When does the tail 1/r⁸ + 4/r¹² outside a hard core first bind in the s wave? Pointwise and averaged bounds

Take H = −∇² − g v(r) (ħ = 1, mass ½) in the continuum in three dimensions, with v(r) = 1/r⁸ + 4/r¹² outside a hard core at r = 1, where the wavefunction vanishes. Bound states with ℓ = 0 appear at g = g₁, g₂, …. Write the radial function at zero energy as f/r, and bound g₁ by iterating from f₀ = 1. Compare the start 1 − 1/r, and the case of ℓ = 1.

Bounds are rounded outwards (lower ones down, upper ones up), and Temple's parameter ρ is rounded down. Errors and gaps come from the printed numbers.

Let h = Gf be the bounded solution of −h″ = v f with h(1) = 0. G has a positive kernel and eigenvalues 1/gⱼ, so g₁ lies between the extremes of f/Gf for any positive f (Collatz–Wielandt). Put fₙ₊₁ = Gfₙ.

v f₀ = 1/r⁸ + 4/r¹²
f₁ = 139/2310 − 1/(42r⁶) − 2/(55r¹⁰)
f₀/f₁ has its minimum 1/(139/2310) = 2310/139 ≈ 16.619 at r = ∞, and diverges at r = 1. Indeed f₀ − (2310/139)f₁ = z⁶(55 + 84z⁴)/139 ≥ 0, with z = 1/r. Then f₂, f₃ and f₄ are found in the same way, but not written out.

G is symmetric, so aᵢ₊ⱼ = ∫₁^∞ v fᵢ fⱼ dr depends only on i + j, and each aₖ/aₖ₊₁ is a Rayleigh quotient above g₁.
a₀ = 1/7 + 4/11 = 39/77 ≈ 0.5064935
a₁ = 139/16170 + 278/12705 − 1/546 − 152/19635 − 8/1155 = 54947/3930927 ≈ 0.01397813, a₀/a₁ = 1990989/54947 ≈ 36.23472
a₂ ≈ 0.0005281429, a₁/a₂ ≈ 26.46656
a₃ ≈ 0.00002071318, a₂/a₃ ≈ 25.49791
a₄ ≈ 8.177807×10⁻⁷, a₃/a₄ ≈ 25.32853

Temple's inequality needs a number ρ ≤ g₂. Here Tr G = ∫₁^∞ r v (1 − 1/r) dr = 139/2310 ≈ 0.060173, so g₁ ≤ a₁/a₂ ≤ 26.47 gives g₂ ≥ 1/(139/2310 − 1/26.47) ≥ 44.6. With ρ = 44.6, g₁ ≥ (ρaₖ₊₁ − aₖ)/(ρaₖ₊₂ − aₖ₊₁) if the numerator is positive, and k = 0 gives about 0.116931/0.00957705. The row for fₙ gives the extremes of fₙ₋₁/fₙ, and then Temple's lower and Rayleigh's upper bound from the unrounded moments up to a₂ₙ, each pair with its relative gap.

iterate | least ratio | greatest | gap/g₁ | Temple | Rayleigh | gap/g₁
f₁ | 16.6 | none | open | 12.2 | 26.5 | 57%
f₂ | 22.8 | 36.3 | 53% | 25.10 | 25.329 | 0.91%
f₃ | 24.66 | 26.5 | 7.3% | 25.2786 | 25.2879 | 0.037%
f₄ | 25.14 | 25.50 | 1.4% | 25.28560 | 25.286020 | 0.0017%

A validated node count gives 25.2859346 < g₁ < 25.2859347, and g₂ ≈ 118.4. Measured from the middle of that interval, the last step divided the least ratio's error by 4.3 and Rayleigh's by 23. Knowing g₂ ≥ 118 would raise Temple's bound at f₂ to 25.2822, and cut its error from 0.74% to 0.015%.

Starting instead from f₀ = 1 − 1/r:
v f₀ = 1/r⁸ − 1/r⁹ + 4/r¹² − 4/r¹³
f₁ = 37/3080 − 1/(42r⁶) + 1/(56r⁷) − 2/(55r¹⁰) + 1/(33r¹¹)
f₀/f₁ has an interior minimum just above 20.4 at r ≈ 1.04, and has its maximum 1/(37/3080) = 3080/37 ≈ 83.243 at r = ∞. Then f₂ is found in the same way, but not written out.
a₀ = 1/7 − 1/4 + 1/9 + 4/11 − 2/3 + 4/13 = 311/36036 ≈ 0.008630259
a₁ ≈ 0.00032486276, a₀/a₁ ≈ 26.56586
a₂ ≈ 0.000012736393, a₁/a₂ ≈ 25.50665
So a₁/a₂ gives g₁ ≤ 25.51, an error of 0.89% instead of 4.8%, and f₁/f₂ lies between 23.8 and 27.8, a gap of 16% instead of 53%.

For ℓ = 1, the radial function is f/r², −h″ + 2h′/r = v f with h(1) = 0, and aᵢ₊ⱼ = ∫₁^∞ v fᵢ fⱼ dr/r². From f₀ = 1:
v f₀ = 1/r⁸ + 4/r¹²
f₁ = 173/3510 − 1/(54r⁶) − 2/(65r¹⁰)
f₀/f₁ has its minimum 1/(173/3510) = 3510/173 ≈ 20.289 at r = ∞, and diverges at r = 1. Indeed f₀ − (3510/173)f₁ = z⁶(65 + 108z⁴)/173 ≥ 0, with z = 1/r. Then f₂ is found in the same way, but not written out.
a₀ = 1/9 + 4/13 = 49/117 ≈ 0.4188034
a₁ = 173/31590 + 346/22815 − 1/810 − 184/33345 − 8/1495 = 766133/89731395 ≈ 0.008538071, a₀/a₁ = 37579815/766133 ≈ 49.05129
a₂ ≈ 0.00024562667, a₁/a₂ ≈ 34.76036
a₃ ≈ 7.3950253×10⁻⁶, a₂/a₃ ≈ 33.21512
a₄ ≈ 2.2466598×10⁻⁷, a₃/a₄ ≈ 32.91564
Tr G = 173/3510 ≈ 0.049288 and g₁ ≤ a₁/a₂ ≤ 34.77 allow ρ = 48.7. Temple's quotient at f₂ is about 0.000114511/(3.54621×10⁻⁶), so the moments give 32.29 ≤ g₁ ≤ 32.916, while f₁/f₂ lies between 28.7 and 49.1. These gaps are 1.9% and 62% of the node count's g₁ ≈ 32.83.